Casimir bounds for Ni₁₀Cr as an 11-site fragment of the kagome lattice

Sites 1…5, 7…11 are Ni²⁺ (s = 1); site 6 is Cr³⁺ (s = 3/2). H = Σ J Sᵢ·Sⱼ over 14 bonds (model values, cm⁻¹):
J = 12 on 4–6, 5–6, 6–7, 6–8
J = 4 on 1–3, 2–3, 4–5, 7–8, 9–10, 9–11
J = −4 on 1–2, 3–5, 8–9, 10–11
Bound E₀, the lowest of its 236,196 energies, by splitting H into solvable pieces.

Bounds are rounded outwards (lower ones down, upper ones up). Gaps, the slack and its shares come from the printed numbers.

If H is a sum of pieces, E₀ is at least the sum of their lowest eigenvalues. S(A) sums the spins on the sites A, so S(A)² = Σ s(s+1) + 2Σ Sᵢ·Sⱼ. Two such spins of sizes a and b, coupled to c (written a ⊗ b → c), have S(A)·S(B) = [c(c+1) − a(a+1) − b(b+1)]/2. Images are under the 8 symmetries generated by (10 11), (1 2) and (1 10)(2 11)(3 9)(4 7)(5 8).

Minimizing each bond, E₀ ≥ −4×4×1×1 − 6×4×1×(1 + 1) − 4×12×1×(3/2 + 1) = −184. That would need S₆·S(4,5,7,8) = −4×2.5 = −10, below its minimum −7.5.

A star is a site with some of its neighbours. A linear program shares the couplings among stars:
  10 S₆·S(4,5,7,8) ≥ −10×(3/2)×(4 + 1) = −75
  4 S₃·S(1,2) ≥ −4×1×(2 + 1) = −12; likewise S₉·S(10,11)
  2 S₄·S(5,6) ≥ −2×1×(5/2 + 1) = −7; likewise S₇·S(6,8)
  2 S₅·S(4,6) ≥ −2×1×(5/2 + 1) = −7; likewise S₈·S(6,7)
  −4 S₁·S₂ ≥ −4×1×1 = −4; likewise S₁₀·S₁₁
  −4 S₃·S₅ ≥ −4×1×1 = −4; likewise S₈·S₉
Pairs in several pieces get their full J: 2×2 = 4 on 4–5; 10 + 2 = 12 on 4–6, 5–6 (and pairs equivalent by symmetry). So E₀ ≥ −75 − 2×12 − 2×7 − 2×7 − 2×4 − 2×4 = −143. No weights do better: ⟨Sᵢ·Sⱼ⟩ = 1 on 1–2, 3–5, 8–9, 10–11; −1.5 on 1–3, 2–3, 9–10, 9–11; −1.625 on 4–5, 7–8; −1.875 on 4–6, 5–6, 6–7, 6–8 obeys all such inequalities at this energy. But it makes S(4,5,6)² = 7.75 + 2×(−1.625 − 2×1.875) = −3, below its minimum 0.75.

Adding triangles:
  8 S₆·S(4,5,7,8) ≥ −8×(3/2)×(4 + 1) = −60
  4 S₃·S(1,2) ≥ −4×1×(2 + 1) = −12; likewise S₉·S(10,11)
  2 S(4,5,6)² ≥ 2×(1/2)×(3/2) = 1.5; likewise S(6,7,8)²
  −4 S₁·S₂ ≥ −4×1×1 = −4; likewise S₁₀·S₁₁
  −4 S₃·S₅ ≥ −4×1×1 = −4; likewise S₈·S₉
Pairs in several pieces get their full J: 8 + 4 = 12 on 4–6, 5–6 (and pairs equivalent by symmetry). Subtract the squares' s(s+1) terms, 4×3.75 + 8×2 = 31. So E₀ ≥ −60 − 2×12 + 2×1.5 − 2×4 − 2×4 − 31 = −128.

S(A)², S(B)² and S(A)·S(B) commute, so mixed pieces are solvable too, bonded or not:
  12 S₆·S(4,5,7,8) + 2 S(4,5,7,8)² is least at 3/2 ⊗ 4 → 5/2: 12×(−7.5) + 2×20 = −50
  4 S₃·S(1,2) − 2 S(1,2)² is least at 1 ⊗ 2 → 1: 4×(−3) − 2×6 = −24 [2 images]
  −4 S₃·S₅ ≥ −4×1×1 = −4; likewise S₈·S₉
  −4 S₄·S₇ ≥ −4×1×1 = −4
  −4 S₄·S₈ ≥ −4×1×1 = −4; likewise S₅·S₇
  −4 S₅·S₈ ≥ −4×1×1 = −4
Pairs in several pieces get their full J: 4 − 4 = 0 on 4–7, 4–8, 5–8 (and pairs equivalent by symmetry). So E₀ ≥ −50 − 2×24 − 2×4 − 4 − 2×4 − 4 = −122.

Any state's mean energy bounds E₀ from above. A collinear state with 3, 4, 5, 7, 8, 9 down frustrates 4–5, 7–8 and gives −4×18 − 8×4 + 2×4 = −96. In a coupled state Sᵢ acts as gᵢS(A) (projection theorem), with g = 1 at first. Joining A to B adds the energy K times the product S(A)·S(B), where K = Σ J gᵢgⱼ over the bonds between them:
  Align S(1,2) to 2: g = 1/2, inner bonds −4×1 = −4.
  Align S(4,5,7,8) to 4: g = 1/4, inner bonds 2×4×1 = 8.
  Align S(10,11) to 2: g = 1/2, inner bonds −4×1 = −4.
  S₉ with S(10,11), 1 ⊗ 2 → 1: product (2 − 2 − 6)/2 = −3, K = 2×4×(1/2) = 4, energy −12; g scales by (2 − 3)/2 = −1/2 and 3/2.
  S(1,2) with S₃, 2 ⊗ 1 → 1: product (2 − 6 − 2)/2 = −3, K = 2×4×(1/2) = 4, energy −12; g scales by (6 − 3)/2 = 3/2 and −1/2.
  S(1,2,3) with S(9,10,11), 1 ⊗ 1 → 2: product (6 − 2 − 2)/2 = 1, K = 0, energy 0; g scales by 1/2 and 1/2.
  S(1,2,3,9,10,11) with S(4,5,7,8), 2 ⊗ 4 → 2: product (6 − 6 − 20)/2 = −10, K = −2×4×(−1/4)×(1/4) = 0.5, energy −5; g scales by (6 − 10)/6 = −2/3 and 5/3.
  S(1…5,7…11) with S₆, 2 ⊗ 3/2 → 1/2: product (0.75 − 6 − 3.75)/2 = −4.5, K = 4×12×(5/12) = 20, energy −90.
So E₀ ≤ −2×4 + 8 − 2×12 − 5 − 90 = −119, with S = 1/2.

method | certified E₀ | relative gap to −120.05
14 bonds | ≥ −184.00 | 53%
+ 33 stars | ≥ −143.00 | 19%
+ 4 triangles | ≥ −128.00 | 6.6%
9 pieces as above | ≥ −122.00 | 1.6%
SDP, ⟨O†O⟩ ≥ 0 for O linear in the spins (21 moments, <0.1 s) | ≥ −179.46 | 49%
SDP, O quadratic (442 moments, 0.3 s) | ≥ −120.19 | 0.12%
collinear | ≤ −96.00 | 20%
coupled | ≤ −119.00 | 0.87%
matrix-product state (48 multiplets kept, S = 1/2, 0.6 s) | ≤ −120.05 | 0

Uncertified ⟨Sᵢ·Sⱼ⟩, averaged over images, in the matrix-product state (coupled state in brackets): 1.00 (1.00) on 1–2, −1.48 (−1.50) on 1–3, 0.84 (0.63) on 3–5, 0.99 (1.00) on 4–5, −1.90 (−1.88) on 4–6, −1.84 (−1.88) on 5–6. The last split's slack, −120.05 + 122 = 1.95, divides among its pieces by how far their means in that state (from unrounded correlations) exceed their minima:
piece | mean | minimum | share with images
−4 S₃·S₅ | −3.343 | −4 | 67%
4 S₃·S(1,2) − 2 S(1,2)² | −23.806 | −24 | 20%
12 S₆·S(4,5,7,8) + 2 S(4,5,7,8)² | −49.89 | −50 | 6%
−4 S₅·S₈ | −3.916 | −4 | 4%
−4 S₄·S₈ | −3.979 | −4 | 2%
−4 S₄·S₇ | −3.9946 | −4 | <0.5%
Rounding makes the shares total 99%.